Weighted cluster bounds for the t–Jz model on the rectangular lattice at n = 2/5

Spin-½ electrons move on an infinite two-dimensional lattice, and the operators c are projected so that no site is doubly occupied. The bond vectors, in the lattice basis, are of two types:
  α (chains): (1,0), with t = 1, Jz = 1
  β (between chains): (0,1), with t = 0.5, Jz = 0.25
Each site has four bonds.

  H = Σ_bonds [−t T_ij + Jz(Sᶻ_i Sᶻ_j − (1/4) n_i n_j)],

with T_ij = Σ_σ (c†_iσ c_jσ + h.c.), n_i = n_i↑ + n_i↓ and S_i the spin at i. There are n = 2/5 electrons per site, with any magnetization, and e is the ground-state energy per site. How well do clusters of 2 to 10 sites bound e from below?

Bounds are rounded outwards (lower ones down, upper ones up). Unless stated otherwise, gaps and percentages come from the printed numbers.

Single bonds. Sharing each site's terms equally among its bonds writes H − μ Σ n_i, with μ = −2, as a sum of two-site operators h.
  α, 1 per cell: h = −T_12 + Sᶻ_1 Sᶻ_2 − 0.25 n_1 n_2 + 0.5(n_1 + n_2). With N = 0 to 2 electrons the lowest levels are 0, −0.5 and 0.5.
  β, 1 per cell: h = −0.5 T_12 + 0.25 Sᶻ_1 Sᶻ_2 − 0.0625 n_1 n_2 + 0.5(n_1 + n_2). The levels are 0, 0 and 0.875.
A cell has ⟨Σ n_i⟩ = 0.4, so e ≥ −0.5 + 0 − 2 × 0.4 = −1.3000.

Upper bounds come from trial states. Uncorrelated sites, filled at random, have energy −0.05. A Fermi sea with one fixed spin direction on each site (a net spin of 0.20 per site) gives e ≤ −0.6781. Separate strips holding 5/6 of the bonds, in matrix-product states of bond dimension 120, give e ≤ −0.7102. A gap is the distance from a lower bound to −0.7102, relative to the energy −0.05 + 0.7102 = 0.6602 gained over the uncorrelated sites.

Anderson's clusters. Averaging a ground state over the lattice's symmetries keeps its energy and gives equivalent terms equal means. So if a cluster operator h has the same total coefficient, for each type of term, as one cell of H − μ Σ n_i, then e − 0.4μ = ⟨h⟩, which is at least the lowest level λ of h over all sectors of particle number and Sᶻ. Each bound has its own best μ, and a cluster's means refer to a mixture of the lowest states of h with the right density. The table gives the lower bound on e when each total is shared equally, and when the shares are optimized. Sites are named by position, so 10 is the site at (1,0).
row | sites | shape | bonds | largest sector | equal weights | optimized | gap | seconds
(a) | 00 01 10 | path | 1α 1β | 6 | −1.1420 | −1.0814 | 56% | <0.1
(b) | 00 01 10 11 | 4-ring | 2α 2β | 12 | −1.0034 | −1.0034 | 44% | <0.1
(c) | 01 10 11 21 | star | 2α 1β | 12 | −1.0138 | −0.9799 | 41% | <0.1
(d) | 00 01 10 11 20 | 4-ring, one dangling site | 3α 2β | 30 | −1.0149 | −0.9794 | 41% | 0.3
(e) | 01 10 11 12 21 | star | 2α 2β | 30 | −1.0263 | −0.9673 | 39% | 0.1
(f) | 00 01 10 11 20 21 | two 4-rings | 4α 3β | 90 | −0.9156 | −0.9025 | 29% | 0.3
(g) | 01 02 10 11 12 21 | 4-ring, two dangling sites | 3α 3β | 90 | −0.9794 | −0.9213 | 32% | 0.5
(h) | 00 01 10 11 20 21 30 | two 4-rings, one dangling site | 5α 3β | 210 | −0.9136 | −0.8894 | 27% | 1
(i) | 00 01 02 10 11 12 21 | two 4-rings, one dangling site | 4α 4β | 210 | −0.9460 | −0.8940 | 28% | 0.9
(j) | 00 01 10 11 20 21 30 31 | three 4-rings | 6α 4β | 560 | −0.8867 | −0.8690 | 24% | 1
(k) | 01 10 11 12 20 21 22 31 | two 4-rings, two dangling sites | 5α 4β | 560 | −0.9053 | −0.8427 | 20% | 2
(l) | 00 01 10 11 20 21 30 31 40 | three 4-rings, one dangling site | 7α 4β | 1680 | −0.8921 | −0.8657 | 24% | 9
(m) | 01 02 10 11 12 20 21 22 31 | three 4-rings, one dangling site | 6α 5β | 1680 | −0.8866 | −0.8371 | 19% | 9
(n) | 00 01 10 11 20 21 30 31 40 41 | four 4-rings | 8α 5β | 4200 | −0.8904 | −0.8640 | 23% | 10
(o) | 01 02 10 11 12 13 20 21 22 31 | three 4-rings, two dangling sites | 6α 6β | 4200 | −0.9130 | −0.8352 | 19% | 61
With equal weights (d), (e), (i), (l), (n) and (o) each lose to some smaller cluster. Optimized, (j) with 8 sites beats every equal-weight row. At equal size, optimized (c) beats (b), (e) beats (d), (k) beats (j) and (o) beats (n) despite having fewer bonds.

Number the sites as listed, from 1. Row (a) has bonds α 13, β 12. Its optimized weights, at μ = −1.12, round to
  h = −T_13 − 0.5 T_12 + Sᶻ_1 Sᶻ_3 + 0.25 Sᶻ_1 Sᶻ_2 − 0.25 n_1 n_3 − 0.0625 n_1 n_2 + 0.73 n_1 − 0.04 n_2 + 0.43 n_3.
With 0, 1, 2, … electrons the lowest levels are about 0.00, −0.633, −0.636, 0.49. The proved minimum gives e ≥ −0.6358 − 1.12 × 0.4 = −1.0838. A separate certificate, not shown, has less rounded coefficients, and its own minimum over all particle numbers gives −1.0814.

Row (e) has bonds α 13 35, β 23 34. Its optimized weights, at μ = −0.66, round to
  h = −(T_13 + T_35)/2 − 0.5(T_23 + T_34)/2 + (Sᶻ_1 Sᶻ_3 + Sᶻ_3 Sᶻ_5)/2 + 0.25(Sᶻ_2 Sᶻ_3 + Sᶻ_3 Sᶻ_4)/2 − 0.25(n_1 n_3 + n_3 n_5)/2 − 0.0625(n_2 n_3 + n_3 n_4)/2 + 0.19(n_1 + n_5)/2 − 0.09(n_2 + n_4)/2 + 0.56 n_3.
The levels are about 0.00, −0.52, −0.703, −0.701, −0.61, 0.03. The proved minimum gives e ≥ −0.7033 − 0.66 × 0.4 = −0.9673.

Row (f) has bonds α 13 24 35 46, β 12 34 56. Its optimized weights, at μ = −0.59, round to
  h = −(T_13 + T_24 + T_35 + T_46)/4 − 0.11(T_12 + T_56)/2 − 0.39 T_34 + (Sᶻ_1 Sᶻ_3 + Sᶻ_2 Sᶻ_4 + Sᶻ_3 Sᶻ_5 + Sᶻ_4 Sᶻ_6)/4 − 0.07(Sᶻ_1 Sᶻ_2 + Sᶻ_5 Sᶻ_6)/2 + 0.32 Sᶻ_3 Sᶻ_4 − 0.25(n_1 n_3 + n_2 n_4 + n_3 n_5 + n_4 n_6)/4 + 0.1075(n_1 n_2 + n_5 n_6)/2 − 0.17 n_3 n_4 − 0.02(n_1 + n_2 + n_5 + n_6)/4 + 0.61(n_3 + n_4)/2.
The levels are about 0.00, −0.43, −0.667, −0.666, −0.632, −0.47, −0.04. The proved minimum gives e ≥ −0.6667 − 0.59 × 0.4 = −0.9027. A separate certificate with less rounded coefficients gives −0.9025.

Row (k) has bonds α 13 25 36 47 68, β 23 34 56 67. In its certificate, at μ = −0.85, h is the sum over rows of the coefficient times the average of the operators.
operators | equal share | mean at equal shares (uncertified) | optimized coefficient, rounded
T_ij on α bonds, total −1:
  T_13, T_68 | 2/5 | 0.59 | −0.41
  T_25, T_47 | 2/5 | 0.81 | −0.1
  T_36 | 1/5 | 0.55 | −0.49
Sᶻ_i Sᶻ_j on α bonds, total 1:
  Sᶻ_1 Sᶻ_3, Sᶻ_6 Sᶻ_8 | 2/5 | −0.01 | 0.6
  Sᶻ_2 Sᶻ_5, Sᶻ_4 Sᶻ_7 | 2/5 | −0.01 | −0.02
  Sᶻ_3 Sᶻ_6 | 1/5 | −0.03 | 0.42
n_i n_j on α bonds, total −0.25:
  n_1 n_3, n_6 n_8 | 2/5 | 0.04 | 0.07
  n_2 n_5, n_4 n_7 | 2/5 | 0.03 | −0.09
  n_3 n_6 | 1/5 | 0.17 | −0.23
n_i, total 0.85:
  n_1, n_8 | 1/4 | 0.25 | 0.02
  n_2, n_4, n_5, n_7 | 1/2 | 0.44 | 0.14
  n_3, n_6 | 1/4 | 0.47 | 0.69
The terms that leave no choice add −0.5(T_23 + T_34 + T_56 + T_67)/4 + 0.25(Sᶻ_2 Sᶻ_3 + Sᶻ_3 Sᶻ_4 + Sᶻ_5 Sᶻ_6 + Sᶻ_6 Sᶻ_7)/4 − 0.0625(n_2 n_3 + n_3 n_4 + n_5 n_6 + n_6 n_7)/4.
The levels are about 0.00, −0.35, −0.501, −0.503, −0.504, −0.474, −0.43, −0.29, 0.22. The proved minimum gives e ≥ −0.5036 − 0.85 × 0.4 = −0.8436. A separate certificate with less rounded coefficients gives −0.8427. Equal weights let ⟨T_25⟩ exceed ⟨T_36⟩ by 0.26, and the optimum brings both to about 0.59.

Reweighting (k) gains 0.0626, or 32% of its gap at equal weights. By the unrounded bounds of separate runs, reweighting only T_ij gives 59% of that gain, only n_i n_j gives 36%, only n_i gives 35% and only Sᶻ_i Sᶻ_j gives 10%. Reweighting all but T_ij gives 82%, all but n_i n_j gives over 99%, all but n_i gives 90% and all but Sᶻ_i Sᶻ_j gives 96%.

The gap 0.1325 of (k) splits among the terms of H by the difference of their uncertified means:
term | coefficient per site | mean in the bound | in the best trial state | part of the gap
T_ij on α bonds | −1 | 0.591 | 0.541 | 0.050
T_ij on β bonds | −0.5 | 0.404 | 0.235 | 0.085
n_i n_j on α bonds | −0.25 | 0.089 | 0.099 | −0.003
Three smaller terms, not listed, make up 0.001.

Result: −0.8352 ≤ e ≤ −0.7102, a gap of 19%. The lower bound comes from row (o), by a separate certificate that is not shown. The best mean-field energy found, −0.6781, is too high by 0.0321 to 0.1571.